An acceptor in a cubic valence band

The Luttinger parameters are γ₁ = 1, γ₂ = 0.05 and γ₃ = 0.2. With spin-3/2 matrices J, in effective atomic units, H = 0.5625p² − 0.05Σ_a p_a²J_a² − 0.2Σ_(a<b) p_ap_b(J_aJ_b + J_bJ_a) − 1/r. Enclose E, the lowest level with F_z = L_z + J_z ≡ 3/2 mod 4 and even parity, in the 3D continuum.

Bounds, including intermediate ones, are rounded outwards (lower ones down, upper ones up); even an exact value may get a small safety margin. Gaps and percentages come from the printed numbers.

The bands' inverse masses are 0.9 and 1.1 along [001], and 0.6 and 1.4 along [111]. The kinetic energy is ½p·Gp for a 12×12 matrix G, whose symmetric choice has eigenvalues 0.3838 (×4), 1.016 (×4), 1.5 (×2) and 1.7 (×2). The momenta commute, so −0.25iε_abc J_c + 0.2iε_abc J_c³ can be added to G_ab for free, which makes them 0.6 (×8), 1.5 (×2) and 2.1 (×2).

The kinetic energy is at least 0.2995p², and the sector's lowest Coulomb level has n = 1, so E ≥ −1/(2·0.599·1²) ≥ −0.8348. From above, the trial function e^(−λr) with nℓ, m, spin = 1s, 0, 3/2 has ⟨H⟩ = 0.5λ² − λ, and λ = 1 gives E ≤ −0.5.

To prove E ≥ ε, show that H − ε has no negative eigenvalue. For a share t of the kinetic energy, write H − ε = [t(p² + λ²)/2 − 1/r] + W. The bracket is diagonal in the Sturmians, which are Coulomb functions with the common exponent λ and ⟨1/r⟩ = 1. Its entries are tλn − 1, with n = radial nodes + ℓ + 1, so only the first few are negative. W is a sum of squares ‖Xψ‖². Projecting each Xψ on a few Sturmians can only lower it, and leaves a finite matrix (Bazley–Fox).

Take t = 0.59, λ = 1.45 and ε = −0.6203, so that W = ½p·(G − 0.59)p + 0.0000625. Drop the last term, which is positive. Let c₁ to c₈ be ψ's coefficients on (nℓ, m, spin) = (1s, 0, 3/2), (2s, 0, 3/2), (3s, 0, 3/2), (3d, 2, −1/2), (3d, 1, 1/2), (3d, 0, 3/2), (3d, −1, −3/2), (3d, −2, −1/2). The bracket is nonnegative on all others, and on these it gives
  −0.1445c₁² + 0.711c₂² + 1.5665c₃² + 1.5665c₄² + 1.5665c₅² + 1.5665c₆² + 1.5665c₇² + 1.5665c₈².
Projected on n ≤ 2, the term in p·(G − t)p adds
  0.2229(c₁ − (√3/3)c₃ + (50√3/123)c₄ − (80√3/123)c₅ + (10√6/123)c₆ − (10√3/41)c₈)²
  + 0.07798(c₄ − 0.05669c₅ + 1.243c₆ + 0.8503c₈)²
  + 0.06845(c₅ + 1.185c₆ − 1.376c₇ − 1.495c₈)²
  + 0.03555(c₆ − 0.6060c₇ − 0.5408c₈)²
  + 0.02773(c₇ + 1.294c₈)²
  + 0.02745(c₈)².
The sum has the diagonal 0.0784, 0.711, 1.64, 1.75, 1.92, 1.83, 1.74, 1.90. Eliminating c₈ down to c₁ gives the pivots 1.90, 1.72, 1.82, 1.91, 1.73, 1.62, 0.711, 0.024. With no negative pivots, E ≥ −0.6203.

Now every square is projected on n ≤ N + 1 and ℓ ≤ max ℓ + 1. The upper bound is Rayleigh–Ritz's on n ≤ N, with its own λ, and both are checked in interval arithmetic.
N | max ℓ | functions | λ | t | lower | upper | gap/binding | seconds, given λ
1 | 0 | 1 | 1.4 | 0.59 | −0.596 | −0.500 | 0.17 | 0.05
2 | 1 | 2 | 1.4 | 0.58 | −0.579 | −0.500 | 0.14 | 0.04
3 | 2 | 8 | 1.4 | 0.57 | −0.563 | −0.5462 | 0.031 | 0.05
5 | 4 | 29 | 1.4 | 0.56 | −0.5549 | −0.54995 | 0.0090 | 0.07
7 | 5 | 59 | 1.4 | 0.56 | −0.5526 | −0.55047 | 0.0039 | 0.08
10 | 6 | 156 | 1.4 | 0.56 | −0.55142 | −0.55060 | 0.0015 | 0.1
14 | 7 | 268 | 1.4 | 0.56 | −0.55097 | −0.55064 | 6.0e-4 | 0.2
20 | 8 | 640 | 1.4 | 0.56 | −0.55077 | −0.55064 | 2.4e-4 | 1
The binding energy obeys 0.55064 ≤ −E ≤ 0.55077, and relative gaps use its lower end. The earlier lower bounds fall short of the best upper one by 52% (G's least eigenvalue) and 13% (the worked projection).

Keeping only the lowest angular momenta, at N = 14 and the same λ, with t searched afresh:
max ℓ | its weight in ψ at N = 20 (uncertified) | lower | upper
0 | 0.9557 | −0.562 | −0.499
2 | 0.0438 | −0.55117 | −0.54985
4 | 4.2e-4 | −0.55097 | −0.55061

The best Ritz function's moments (uncertified), with the first trial's in brackets, are ⟨1/r⟩ ≈ 1.10 (1.00), ⟨r⟩ ≈ 1.38 (1.50), ⟨p²⟩ ≈ 1.33 (1.00), ⟨J_z⟩ ≈ 1.44 (1.50) and ⟨J_z²⟩ ≈ 2.16 (2.25).

Other levels, bounded the same way:
sector | level | lower | upper | level − E ≥ | ≤
F_z ≡ 1/2 mod 4, even | 1 | −0.55088 | −0.55064 | −0.00024 | 0.00013
F_z ≡ 3/2 mod 4, odd | 1 | −0.17452 | −0.17450 | 0.37612 | 0.37627
F_z ≡ 1/2 mod 4, odd | 1 | −0.17452 | −0.17450 | 0.37612 | 0.37627

Varying a factor on γ₂ and γ₃:
factor | binding at least | at most
0.3 | 0.50408 | 0.50427
0.6 | 0.51685 | 0.51705
0.9 | 0.54004 | 0.54026
1 | 0.55064 | 0.55077